Second-order perturbation theory made rigorous: a lower bound on the ²S energy of Ba⁴⁷⁺

In Ba⁴⁷⁺, N = 9 electrons move around a fixed nucleus of charge Z = 56. In atomic units their nonrelativistic Hamiltonian is H = Σ h_i + Σ 1/r_ij, with h = −½∇² − Z/r and the second sum over the 36 pairs. We bound E, the lowest energy with total spin S = 1/2, orbital angular momentum L = 0 and even parity, in the continuum and not just in a basis set. H conserves those and the z components of S and L, so we fix them all. States and levels of H always mean those of this sector. Working is shown rounded, but the final bounds have been verified in interval arithmetic from the exact integrals. Bounds on E are rounded outwards, and the windows between them come from the printed numbers. Some other working uses unrounded values, so its last digits may not match, and a number printed as zero may only be small.

Shells and pairs
The levels of h are −Z²/2n², which is −1568 for the K shell (1s) and −392 for the L shell (2s and 2p). Call everything orthogonal to them external, or X. There h ≥ −Z²/18 = −174.2. The lowest occupation of the shells is K²L⁷, with a one-electron energy of −(15/8)Z² = −5880. Its only ²S term comes from the configuration 1s² 2s 2p⁶. Call it Φ. Here are the hydrogenic pair states ψ, with the mean number of pairs that Φ has in each. The last column is the squared norm of the part of ψ/r₁₂ in which both electrons are external.
pair | number | ⟨r₁₂⟩ | ⟨1/r₁₂⟩ | both external
1s² ¹S | 1 | 0.03906 | 35.00 | 601
1s2s ¹S | 1/2 | 0.1102 | 12.98 | 114
1s2s ³S | 3/2 | 0.1118 | 10.52 | 3.10
1s2p ¹P° | 3 | 0.09122 | 14.55 | 59.2
1s2p ³P° | 9 | 0.09610 | 12.64 | 13.7
2s² ¹S | 0 | 0.1512 | 8.422 | –
2s2p ¹P° | 3/2 | 0.1201 | 10.72 | 40.2
2s2p ³P° | 9/2 | 0.1590 | 7.438 | 4.99
2p² ¹S | 1 | 0.1220 | 12.14 | 103
2p² ³P | 9 | 0.1289 | 9.188 | 11.3
2p² ¹D | 5 | 0.1261 | 10.37 | 40.3
The pairs 2s² ¹S and 2p² ¹S have the same symmetry. The element between them is 0.03371 for r₁₂.

The upper bound
Summed over the pairs, the repulsion is 35.00 + (1/2)·12.98 + (3/2)·10.52 + 3·14.55 + 9·12.64 + (3/2)·10.72 + (9/2)·7.438 + 12.14 + 9·9.188 + 5·10.37 = 410.9, so the hydrogenic state has the energy −5469.1. With Z − q in place of Z in its orbitals, it has −(15/8)(Z² − q²) + 7.338(Z − q). That is least at q = 1.96, and gives E ≤ −5476.2. Hydrogenic orbitals with the separate charges 55.6 for 1s, 53.8 for 2s and 52.3 for 2p, made orthogonal in order of n, give E ≤ −5480.4.

Floors under the other states
Bazley's inequality says that 1/r₁₂ ≥ Π(Π r₁₂ Π)⁻¹Π for any projector Π on pair states. For each pair we may choose Π according to where the other electrons are, since that commutes with everything that acts on the pair. Take Π to project on the KK, KL or LL pair states, whichever makes the number of K electrons 2. The resulting Hamiltonian conserves the occupation of the shells. With two K electrons, each pair within the K and L shells keeps a repulsion of 1/⟨r₁₂⟩. The exception is 2s² ¹S with 2p² ¹S, whose 2 × 2 matrix has to be inverted. That gives them 7.050 and 8.735, with −1.948 between them. All other pairs keep nothing.

In K²L⁶X, the K and L electrons must have spin 0 or 1. Of such terms, 1s² 2s² 2p⁴ ³P keeps the least repulsion, 25.60 + 9.075 + 3·8.943 + 2·10.96 + 6·10.41 + 7.050 + 2·8.325 + 6·6.288 + (1/3)·8.735 + 4·7.758 + (5/3)·7.927 = 254.4. In the same way, each other occupation that occurs in the sector has a floor under its energy.
occupation | one-electron energy ≥ | lowest term | repulsion kept | floor
K²L⁶X | −5662.2 | 1s² 2s² 2p⁴ ³P | 254.4 | −5407.8
K²L⁵X² | −5444.4 | 1s² 2s² 2p³ ⁴S° | 195.9 | −5248.6
KL⁸ | −4704.0 | – | 0 | −4704.0
KL⁷X | −4486.2 | – | 0 | −4486.2
KL⁶X² | −4268.4 | – | 0 | −4268.4
L⁸X | −3310.2 | – | 0 | −3310.2
L⁷X² | −3092.4 | – | 0 | −3092.4
Of the remaining occupations that symmetry doesn't rule out, K²L⁴X³ has the lowest floor, −5081.1.
Φ itself keeps a repulsion of 329.1, for an energy of −5550.9. So far, then, E ≥ −5551.0.

Treating Φ exactly
We needn't give up any repulsion in Φ. Let μ = ⟨Φ|H|Φ⟩ = −5469.1, and let R = (H − μ)Φ be the residual. Divide the states orthogonal to Φ into parts, such that H is at least the operator that equals μ + g_c on part c, and let w_c be the squared norm of R in that part. For a state aΦ + Σ χ_c, completing the square in each χ_c gives
⟨H − μ + x⟩ ≥ x|a|² + Σ [2 Re(a⟨χ_c|R⟩) + (x + g_c)|χ_c|²] ≥ [x − Σ w_c/(x + g_c)]|a|².
So E ≥ μ − x whenever every x + g_c is positive and x ≥ Σ w_c/(x + g_c). This is the Feshbach–Schur, or Löwdin, bound. Each gap g_c is a floor less μ.

Since Φ is an eigenstate of Σ h_i, R is just the part of (Σ 1/r_ij)Φ that is orthogonal to Φ. Its weight in K²L⁵X² is (3/2)·40.2 + (9/2)·4.99 + 103 + 9·11.3 + 5·40.3 = 489. Its weight in K²L⁶X can be estimated from the spherical mean Y(r) of the potential that an outer electron feels from the others. The external part of Y times its orbital has a squared norm of ⟨Y²⟩ less the part within K and L, which is 6909 − 6246 = 663 for 2s and 8239 − 7592 = 647 for 2p. That adds up to 4544 over the outer electrons, and with exchange and the other moves it is 3922. Its whole squared norm is the variance σ² = 5853, and the lowest gap is g = 61.3. Temple's inequality would give x = σ²/g = 95.5. Our inequality with a single part needs x(x + 61.3) = 5853, or x = 51.8. But not all of R lies at the lowest floor. With one part for each occupation, x = 41.2:
part | weight w | gap g | w/(x + g)
K²L⁶X | 3922 | 61.3 | 38.3
K²L⁵X² | 489 | 220.5 | 1.9
KL⁸ | 111 | 765.1 | 0.1
KL⁷X | 360 | 982.9 | 0.4
KL⁶X² | 363 | 1201 | 0.3
L⁸X | 7.63 | 2159 | 0.0
L⁷X² | 601 | 2377 | 0.2

Step 1
We can divide a part further by the hydrogenic shell n of its external electrons, counting the continuum as n = ∞. Beyond shell n, each has h ≥ −Z²/2(n + 1)². At each step we try separating the next shell wherever we can, as far as n = 4 for one external electron and n = 3 for two.

Fixing the angular momentum l of a lone external electron fixes the parity of the others and limits their L, which can rule out their lowest term. In each part of K²L⁶X that isn't yet divided by l, we try separating the l with the most weight among those that would raise the floor.

The Hamiltonian H′ behind the floors discards D = H − H′ ≥ 0, whose mean in Φ is Δ = 410.9 − 329.1 = 81.9. With P = |Φ⟩⟨Φ|, our bound amounts to dropping (1 − P)D(1 − P). If we drop (1 − τP)D(1 − τP) instead, R is multiplied by τ, and Φ loses (1 − τ)²Δ. Writing s = Σ w_c/(x + g_c), the condition becomes x ≥ (1 − τ)²Δ + τ²s, which at the best τ is x ≥ sΔ/(s + Δ).

Of the seven divisions that we try, we list the best two.
try | x falls by
separate n = 3 in K²L⁶X | 8.2
separate l = 1 in K²L⁶X | 1.5
use the discarded repulsion | 11.6
So we use the discarded repulsion. Then x = 29.5, with s = 46.2.

Step 2
Of the seven divisions that we try, we list the best three.
try | x falls by
separate n = 3 in K²L⁶X | 4.9
separate l = 1 in K²L⁶X | 0.9
separate n = 3 in K²L⁵X² | 0.2
So we separate n = 3 in K²L⁶X. Then x = 24.7, with:
part | weight w | gap g | w/(x + g)
K²L⁶X with n = 3 for X | 1473 | 61.3 | 17.1
K²L⁶X with n ≥ 4 for X | 2448 | 137.5 | 15.1

Step 3
The floors don't need any repulsion in Φ. So where Π would put a pair's electron back in the L shell to make K²L⁷, we can instead project on pairs with that electron in shell n = 3. The largest eigenvalue of r₁₂ is under 13.62/Z with a K partner and 16.81/Z with an L partner, so that shell's floor in K²L⁶X rises by 56(2/13.62 + 6/16.81) = 28.2. But Φ then keeps only its KK repulsion, so Δ grows to 385.3.

Of the eight divisions that we try, we list the best three.
try | x falls by
separate l = 1 in K²L⁶X with n = 3 for X | 0.5
separate n = 4 in K²L⁶X | 1.0
separate n = 3 in K²L⁵X² | 0.3
let the n = 3 electron of K²L⁶X feel the repulsion | −3.5
So we separate n = 4 in K²L⁶X. Then x = 23.7, with:
part | weight w | gap g | w/(x + g)
K²L⁶X with n = 4 for X | 402 | 137.5 | 2.5
K²L⁶X with n ≥ 5 for X | 2046 | 172.8 | 10.4

Step 4
Of the eight divisions that we try, we list the best three.
try | x falls by
separate l = 1 in K²L⁶X with n = 3 for X | 0.5
separate l = 1 in K²L⁶X with n ≥ 5 for X | 0.1
separate n = 3 in K²L⁵X² | 0.3
let the n = 3 electron of K²L⁶X feel the repulsion | −2.8
So we separate l = 1 in K²L⁶X with n = 3 for X, for which the lowest term is 1s² 2s 2p⁵ ³P°. Then x = 23.2, with:
part | weight w | gap g | w/(x + g)
K²L⁶X with l = 1 and n = 3 for X | 1303 | 68.1 | 14.3
K²L⁶X with l ≠ 1 and n = 3 for X | 170 | 61.3 | 2.0

Step 5
Of the seven divisions that we try, we list the best three.
try | x falls by
separate l = 1 in K²L⁶X with n = 4 for X | 0.0
separate l = 1 in K²L⁶X with n ≥ 5 for X | 0.1
separate n = 3 in K²L⁵X² | 0.3
let the n = 3 electron of K²L⁶X feel the repulsion | −2.9
So we separate n = 3 in K²L⁵X². Then x = 22.9, with:
part | weight w | gap g | w/(x + g)
K²L⁵X² with n = 3 for an X | 81.6 | 220.5 | 0.3
K²L⁵X² with n ≥ 4 for both X | 407 | 373.0 | 1.0

Step 6
Of the six divisions that we try, we list the best three.
try | x falls by
separate l = 1 in K²L⁶X with n = 4 for X | 0.0
separate l = 1 in K²L⁶X with n ≥ 5 for X | 0.1
separate n = 3 in KL⁶X² | 0.0
let the n = 3 electron of K²L⁶X feel the repulsion | −2.7
We keep a try only if it lowers x by at least 1.2%, before rounding. Here none does, so we stop.

The proof
Take x = 22.9. The lowest gap of any state is 61.3, so every x + g_c is positive, and Σ w_c/(x + g_c) = 1303.5/91.032 + 169.83/84.206 + 402.23/160.43 + 2046.0/195.71 + 81.558/243.42 + 407.29/395.86 + 110.89/787.98 + 360.43/1005.8 + 363.01/1223.5 + 7.6335/2181.8 + 600.81/2399.5 = 31.71. With Δ = 81.85, that makes sΔ/(s + Δ) = 22.86 ≤ x. So E ≥ μ − 22.9, with μ ≥ −5469.1.

Result
−5492.0 ≤ E ≤ −5480.4. The window of 11.6 is 2.8% of the hydrogenic state's repulsion, where Bazley's inequality alone left 70.6.